Gap at charge neutrality of a Dirac cone in a hexagonal superlattice with plane group p3

In the infinite plane, H = σ·p + U + mσz with p = −i∇ and

U = 0.2 C₁ − 0.1 C₂ + 0.1 C₃
m = 0.1
C₁ = sin x − sin y − sin(x − y)
C₂ = sin(2x − y) − sin(x − 2y) − sin(x + y)
C₃ = sin 2x − sin 2y − sin(2x − 2y)

The coordinates are the phases of the reciprocal basis vectors b₁ and b₂, the second anticlockwise of the first, and energies are in units of ħ|b₁| times the cone's velocity. Reciprocal vectors G = (h, j) have integer entries, and |G|² = h² + hj + j². Number the bands in order as …, −1, 1, …, continuing from the bare cones. Bound Δ = min E₁(k) − max E₋₁(k).

Bounds, including those on ‖W‖ and |k| below, are rounded outwards (lower ones down, upper ones up). Percentages and bounds on Δ come from the printed numbers.

Subdivision bounds the two entries of W = U + mσz: −0.45 ≤ 0.1 + 0.2 C₁ − 0.1 C₂ + 0.1 C₃ ≤ 0.65 and −0.65 ≤ −0.1 + 0.2 C₁ − 0.1 C₂ + 0.1 C₃ ≤ 0.45. So ‖W‖ ≤ 0.65.

H has no lowest level, so a truncated matrix A gives no bound by itself. In the window |E| < 0.56, and for |k| ≤ 0.578, an omitted wave keeps a margin d = |G| − 0.578 − 0.65 − 0.56. If every d is positive, the omitted block of H − E has an inverse between ±1/d, even while W is being switched on. So by the Schur complement, with N states kept, bands −1 and 1 lie between levels N/2 and N/2 + 1 of A − R and the same levels of A + R, where R = Σ W|p⟩⟨p|W/d over the omitted states. A bound counts only if it falls inside the window. Where a coarse search puts the edges:

states | least d | E₋₁ at Γ, in A | certified | E₁ at Γ, in A | certified
14 | (√3 − 0.578) − 1.21 ≈ −0.06 | −0.0882 | no bound | 0.0882 | no bound
38 | (√7 − 0.578) − 1.21 ≈ 0.86 | −0.0866 | [−0.0886, −0.0845] | 0.0866 | [0.0845, 0.0886]
86 | (√13 − 0.578) − 1.21 ≈ 1.82 | −0.08635 | [−0.08641, −0.08630] | 0.08635 | [0.08630, 0.08641]

In A, E₋₁ is too low with 14 or 38 states, and E₁ is too high with 14 or 38 states. The lattice's symmetries, with the spin turned to match, leave 1/3 of the zone, a polygon with corners Γ = (0, 0), M′ = (1/2, −1/2), M = (0, 1/2), K′ = (2/3, −1/3) and K = (1/3, 1/3).

k | bare cones | E₋₁ | E₁
Γ | 0, 0 | [−0.087, −0.086] | [0.086, 0.087]
M′ | −0.50, 0.50 | [−0.448, −0.446] | [0.446, 0.448]
K | −0.58, 0.58 | [−0.458, −0.456] | [0.456, 0.458]
K′ | −0.58, 0.58 | [−0.487, −0.485] | [0.485, 0.487]

A is affine in k. On a triangle, the top Ritz value of A + R in the centre's states up to band −1 is convex, and so greatest at a corner. Six triangles give E₋₁ ≤ −0.026:

corners | top Ritz value there
Γ, M, (1/6, 1/6) | −0.026, −0.431, −0.264
Γ, (1/3, −1/6), K | −0.026, −0.217, −0.403
Γ, M′, (1/3, −1/6) | −0.026, −0.433, −0.265
(1/6, 1/6), M, K | −0.271, −0.424, −0.440
(1/3, −1/6), M′, K′ | −0.272, −0.426, −0.468
(1/3, −1/6), K′, K | −0.255, −0.436, −0.364

For E₁, add to A − R a large multiple of the projector on the centre's states up to band −1. By its rank, the least eigenvalue is still at most the level that bounds E₁. That is concave, and so least at a corner. Six triangles give E₁ ≥ 0.026:

corners | least eigenvalue there
Γ, M, (1/6, 1/6) | 0.026, 0.431, 0.264
Γ, (1/3, −1/6), K | 0.026, 0.216, 0.402
Γ, M′, (1/3, −1/6) | 0.026, 0.433, 0.265
(1/6, 1/6), M, K | 0.271, 0.424, 0.440
(1/3, −1/6), M′, K′ | 0.272, 0.426, 0.468
(1/3, −1/6), K′, K | 0.255, 0.435, 0.363

Conversely, E₋₁ ≥ −0.08641 at Γ and E₁ ≤ 0.08641 there too, so Δ ≤ 0.17282. The slack is the distance to that, as a share of its size. Now bisect the worst cell repeatedly, each half keeping its parent's bound if that is better.

triangles | max E₋₁ ≤ | min E₁ ≥ | Δ ≥ | slack | time
6 + 6 | −0.026 | 0.026 | 0.052 | 70% | 0.2 s
24 + 24 | −0.0815 | 0.0815 | 0.1630 | 5.7% | 0.8 s
100 + 100 | −0.08630 | 0.08630 | 0.17260 | 0.13% | 3.2 s

So 0.17260 ≤ Δ ≤ 0.17282. Discarding the cells whose bounds rule them out puts the maximum within 0.019 of Γ and the minimum within 0.019 of Γ, up to symmetry.